Stark shift of 3-chlorothietane at 30 kV/cm

Treat 3-chlorothietane (SMILES ClC1CSC1), in one puckered conformation, as a rigid rotor with principal axes a, b and c, ignoring nuclear spin and any torsion or inversion (whose tunnelling can average away a component of a real dipole). Its calculated dipole (B3LYP/def2-SVPD) is 0.38 D along the a axis and 0.46 D along the c axis. With no angular momentum about the field, a state is a function of the field's direction n = (x, y, z) in the frame (a, b, c). In GHz, with its rounded rotational constants, a coupling of 0.5034 per D·kV/cm and L = −i n×∇ on the unit sphere,

H = 9.62 L_x² + 1.72 L_y² + 1.53 L_z² − 5.74x − 6.95z.

Bound its lowest eigenvalue E, and how well 30 kV/cm orients the dipole. All claims are about this model, not about experiment.

Bounds, including derived ones and any figure marked "at least", are rounded outwards (lower ones down, upper ones up), and the field term's minimum is rounded down. Gaps and percentages come from the printed bounds.

The field term alone gives E ≥ −9.01389. To use the kinetic energy, take Barta's bound E ≥ min Hψ/ψ with ψ = exp(k·n). The linear part of this local energy is (3.25k_x − 5.74)x + (11.34k_z − 6.95)z, when k_y = 0, and the rest is −9.62(n×k)_x² − 1.72(n×k)_y² − 1.53(n×k)_z². Cancelling the linear part, with k ≈ (1.77, 0, 0.613), proves E ≥ −8.39. The better choice k = (0.8, 0, 0.44) has

Hψ/ψ ≈ −3.14x − 1.9604z − 0.333x² + 1.2109xz − 2.8416y² − 1.1008z².

Add 2.842(x² + y² + z² − 1), which is zero, and complete the squares:

2.509(x + 0.2413z − 0.6257)² + 0.000368y² + 1.595(z − 0.377)² − 4.0511.

Done in exact fractions, this gives E ≥ −4.052.

From above, k = (1.1, 0, 0.52) has |⟨n⟩| = coth 2|k| − 1/(2|k|) = 0.604572, with |k| = 1.21672, and energy (0.604572/1.21672)(1.625·1.1² + 5.67·0.52² − 5.74·1.1 − 6.95·0.52). Hence E ≤ −3.194.

For a convergent ladder, keep the spherical harmonics up to J, and within the rest replace the field term by its minimum, about −9.01389. That lowers H and leaves only shell J + 1 coupled; higher shells lie above 1.53(J + 2)(J + 3) − 9.01389. At J = 0 the coupled levels solve E = −5.74²/[3(−5.764 − E)] − 6.95²/[3(2.326 − E)], the rest of shell 1 lies at 2.136, and the bound is the least of all these.

J | lower | Ritz (upper) | gap/|E| | time
0 | −7.7 | 0 | 239% | 4 ms
1 | −3.63 | −2.91 | 22% | 5 ms
2 | −3.231 | −3.216 | 0.46% | 6 ms
3 | −3.22674 | −3.22658 | 0.0050% | 6 ms
4 | −3.2267096 | −3.2267087 | 2.8×10⁻⁵% | 7 ms
5 | −3.2267095 | −3.2267094 | 3.1×10⁻⁶% | 8 ms

So the exponentials miss E by 26% from below and 1.0% from above, and the ladder passes them at J = 1 and J = 2. Second-order perturbation theory, −(5.74²/3.25 + 6.95²/11.34)/3 = −4.80, is too low by at least 1.5. Harmonic libration about the field, with quanta 5.568 and 10.69, gives half their sum less 9.01389, or −0.885, too high by at least 2.3. Taken alone, the dipole along a gives [−2.2933, −2.2932] and the dipole along c gives [−1.3255, −1.3254]; their sum is too low by at least 0.39.

E is concave in the field, and its slope against the relative field is −√(5.74² + 6.95²)⟨cos⟩, for the angle between dipole and field. At 29.7 and 30.3 kV/cm it is at least −3.17682 and −3.27679, against at most −3.2267 midway. So (−3.17682 + 3.2267)/0.01 ≤ √(5.74² + 6.95²)⟨cos⟩ ≤ (−3.2267 + 3.27679)/0.01, and for 3-chlorothietane ⟨cos⟩ lies in [0.5533, 0.5557]. The last Ritz state has ⟨n⟩ = (0.55, 0, 0.265), uncertified, for a dipole along (0.637, 0, 0.771). The next eigenvalue of this H, 3.25 above E without a field, lies in [2.960956, 2.960957] by the last row's matrices, which is 6.18766 to 6.18767 above it.

Gaps and ratios use the printed bounds unless stated. Intermediate decimals and uncertified values are each rounded from full precision, but the libration estimate uses the printed ones. The comparisons with E use the table's best bounds, which are tighter than the worked exponentials'.